What does it cost to align the spins of U⁴⁷⁺?

U⁴⁷⁺ (rhodium-like uranium) has 45 electrons and a fixed nucleus, with H = Σᵢ(−½∇ᵢ² − 92/rᵢ) + W (continuum, nonrelativistic, atomic units), where W sums 1/rᵢⱼ over 990 pairs. Bound the lowest energy E(S) at total spin S = 1/2, 7/2, 15/2, 21/2, 27/2, 33/2, 35/2, 43/2 and 45/2, and compare it with the ground state's, E₀.

Bounds, including those on the percentage cost of full polarization, are rounded outwards (lower ones down, upper ones up). Gaps and percentages come from the printed numbers.

The Hartree–Fock determinant [Kr] 4d⁹ ²D gives E₀ ≤ −24203. A multiplet of spin S or more has a component with 45/2 + S electrons up and 45/2 − S down, which fill levels separately. Without W, shell n holds n² of each at −4232/n²:

S | up, by shell | down, by shell | Σ 1/(2n²) | E(S) ≥
1/2 | 1 + 4 + 9 + 9 | 1 + 4 + 9 + 8 | 113/32 | −29889
7/2 | 1 + 4 + 9 + 12 | 1 + 4 + 9 + 5 | 113/32 | −29889
15/2 | 1 + 4 + 9 + 16 | 1 + 4 + 9 + 1 | 113/32 | −29889
21/2 | 1 + 4 + 9 + 16 + 3 | 1 + 4 + 7 | 776/225 | −29192
27/2 | 1 + 4 + 9 + 16 + 6 | 1 + 4 + 4 | 752/225 | −28289
33/2 | 1 + 4 + 9 + 16 + 9 | 1 + 4 + 1 | 728/225 | −27386
35/2 | 1 + 4 + 9 + 16 + 10 | 1 + 4 | 16/5 | −27085
43/2 | 1 + 4 + 9 + 16 + 14 | 1 | 139/50 | −23530
45/2 | 1 + 4 + 9 + 16 + 15 | 0 | 23/10 | −19468

This already excludes S ≥ 43/2 for the ground state. Smearing the 45 electrons to Gaussians of width s lowers their repulsion, and their difference from a screening charge (charges q shaped like exp(−r²/a²)) has a positive Coulomb energy. Dropping that square gives Onsager's inequality W ≥ Σᵢu(rᵢ) − D, with u(r) = maxₛ[Σq erf(r/√(a² + s²))/r − 1/(√(2π)s)] and D = ΣΣqq′/√(π(a² + a′²)). That leaves independent electrons, whose lowest levels we add up. In −½∇² − 92/r + u with no condition on the spin, (q, a) = (1.5, 0.015), (5.8, 0.043), (16.3, 0.11), (21.4, 0.28) gives D ≤ 5287.29 and, per electron, the lower bounds 1s² −3804.17, 2s² −733.56, 2p⁶ −714.21, 3s² −246.24, 3p⁶ −236.76, 3d¹⁰ −218.79, 4s² −112.78, 4p⁶ −108.36, 4d⁹ −100.23, so E₀ ≥ −19239.45 − 5287.29 ≥ −24527.

Refitting the screening for each S, and taking a determinant of that spin, brackets each excitation energy:

S | determinant | E(S) ≤ | E(S) ≥ | E(S) − E₀
1/2 | [Kr] 4d⁹ | −24203 | −24527 | 0 to 324
7/2 | [Kr] 4d⁶ 4f³ | −24173 | −24496 | 0 to 354
15/2 | [Ar] 3d¹⁰ 4s² 4p³ 4d⁵ 4f⁷ | −24111 | −24429 | 0 to 416
21/2 | [Ar] 3d⁸ 4s 4p³ 4d⁵ 4f⁷ 5s 5p² | −23760 | −24063 | 140 to 767
27/2 | [Ar] 3d⁵ 4s 4p³ 4d⁵ 4f⁷ 5s 5p³ 5d² | −23275 | −23557 | 646 to 1252
33/2 | [Ne] 3s² 3p³ 3d⁵ 4s 4p³ 4d⁵ 4f⁷ 5s 5p³ 5d⁵ | −22717 | −22976 | 1227 to 1810
35/2 | [Ne] 3s 3p³ 3d⁵ 4s 4p³ 4d⁵ 4f⁷ 5s 5p³ 5d⁵ 5f | −22514 | −22765 | 1438 to 2013
43/2 | 1s² 2s 2p³ 3s 3p³ 3d⁵ 4s 4p³ 4d⁵ 4f⁷ 5s 5p³ 5d⁵ 5f⁵ | −19696 | −19885 | 4318 to 4831
45/2 | 1s 2s 2p³ 3s 3p³ 3d⁵ 4s 4p³ 4d⁵ 4f⁷ 5s 5p³ 5d⁵ 5f⁶ | −15859 | −16013 | 8190 to 8668

Here are the certificates for four of these rows. For S = 15/2, (q, a) = (1.7, 0.016), (6.1, 0.045), (17, 0.12), (20.1, 0.27) and D ≤ 5340.01 (the unrounded sum of self-energies near 72.1, 330, 961, 597 and cross terms near 245, 269, 143, 913, 505, 1305). For S = 21/2, (q, a) = (2, 0.017), (6.6, 0.049), (17.5, 0.13), (18.6, 0.31) and D ≤ 5029.24 (the unrounded sum of self-energies near 93.9, 355, 940, 445 and cross terms near 287, 301, 135, 938, 441, 1093). For S = 35/2, (q, a) = (2.2, 0.018), (8.7, 0.057), (15.8, 0.17), (18.1, 0.41) and D ≤ 4263.23 (the unrounded sum of self-energies near 107, 530, 586, 319 and cross terms near 361, 229, 109, 865, 429, 727). For S = 45/2, (q, a) = (1.7, 0.025), (5.4, 0.069), (15.8, 0.17), (22.1, 0.42) and D ≤ 3393.46 (the unrounded sum of self-energies near 46.1, 169, 586, 464 and cross terms near 141, 176, 101, 525, 316, 870). Lower bounds on the filled levels:

subshell | S = 15/2 | S = 21/2 | S = 35/2 | S = 45/2
1s | 1↑ 1↓ −3804.35 | 1↑ 1↓ −3816.07 | 1↑ 1↓ −3851.93 | 1↑ −3951.12
2s | 1↑ 1↓ −732.90 | 1↑ 1↓ −743.59 | 1↑ 1↓ −773.17 | 1↑ −822.76
2p | 3↑ 3↓ −713.80 | 3↑ 3↓ −724.85 | 3↑ 3↓ −755.63 | 3↑ −812.97
3s | 1↑ 1↓ −244.32 | 1↑ 1↓ −251.45 | 1↑ −270.42 | 1↑ −290.11
3p | 3↑ 3↓ −234.87 | 3↑ 3↓ −242.31 | 3↑ −262.29 | 3↑ −284.21
3d | 5↑ 5↓ −217.02 | 5↑ 3↓ −225.26 | 5↑ −247.59 | 5↑ −272.57
4s | 1↑ 1↓ −111.97 | 1↑ −115.38 | 1↑ −124.04 | 1↑ −131.58
4p | 3↑ −107.53 | 3↑ −111.04 | 3↑ −120.04 | 3↑ −128.25
4d | 5↑ −99.33 | 5↑ −103.10 | 5↑ −112.87 | 5↑ −121.79
4f | 7↑ −88.60 | 7↑ −92.81 | 7↑ −103.95 | 7↑ −112.67
5s | empty | 1↑ −65.64 | 1↑ −69.12 | 1↑ −71.96
5p | empty | 2↑ −63.48 | 3↑ −67.06 | 3↑ −70.14
5d | empty | empty | 5↑ −63.40 | 5↑ −66.65
5f | empty | empty | 1↑ −58.92 | 6↑ −61.88

So E(15/2) ≥ −19088.74 − 5340.01 ≥ −24429, E(21/2) ≥ −19033.53 − 5029.24 ≥ −24063, E(35/2) ≥ −18501.60 − 4263.23 ≥ −22765 and E(45/2) ≥ −12619.26 − 3393.46 ≥ −16013. As −24063 > −24203, every ground state of U⁴⁷⁺ has S ≤ 19/2. S = 15/2 is not excluded: its determinant is 92 above the best one, but its gap is 318. Between neighbouring rows the bounds prove E(15/2) < E(21/2), E(21/2) < E(27/2), E(27/2) < E(33/2), E(35/2) < E(43/2) and E(43/2) < E(45/2).

Each gap, split by evaluating the steps in the determinant, against its exchange energy X (uncertified):

S | gap | smearing loss | dropped square | the rest | X | gap/X
1/2 | 324 | 143 | 179 | 2 | 342 | 0.95
7/2 | 323 | 142 | 178 | 3 | 344 | 0.94
15/2 | 318 | 139 | 177 | 2 | 349 | 0.91
21/2 | 303 | 131 | 169 | 3 | 340 | 0.89
27/2 | 282 | 121 | 158 | 3 | 329 | 0.86
33/2 | 259 | 111 | 146 | 2 | 323 | 0.80
35/2 | 251 | 107 | 142 | 2 | 322 | 0.78
43/2 | 189 | 77 | 109 | 3 | 296 | 0.64
45/2 | 154 | 57 | 95 | 2 | 273 | 0.56

From S = 1/2 to 45/2 the antiparallel pairs, which no Fermi hole keeps apart, go from 506 to 0, and the smearing loss from 42% to 21% of X. Full polarization costs between 33.8% and 35.4% of the total binding energy.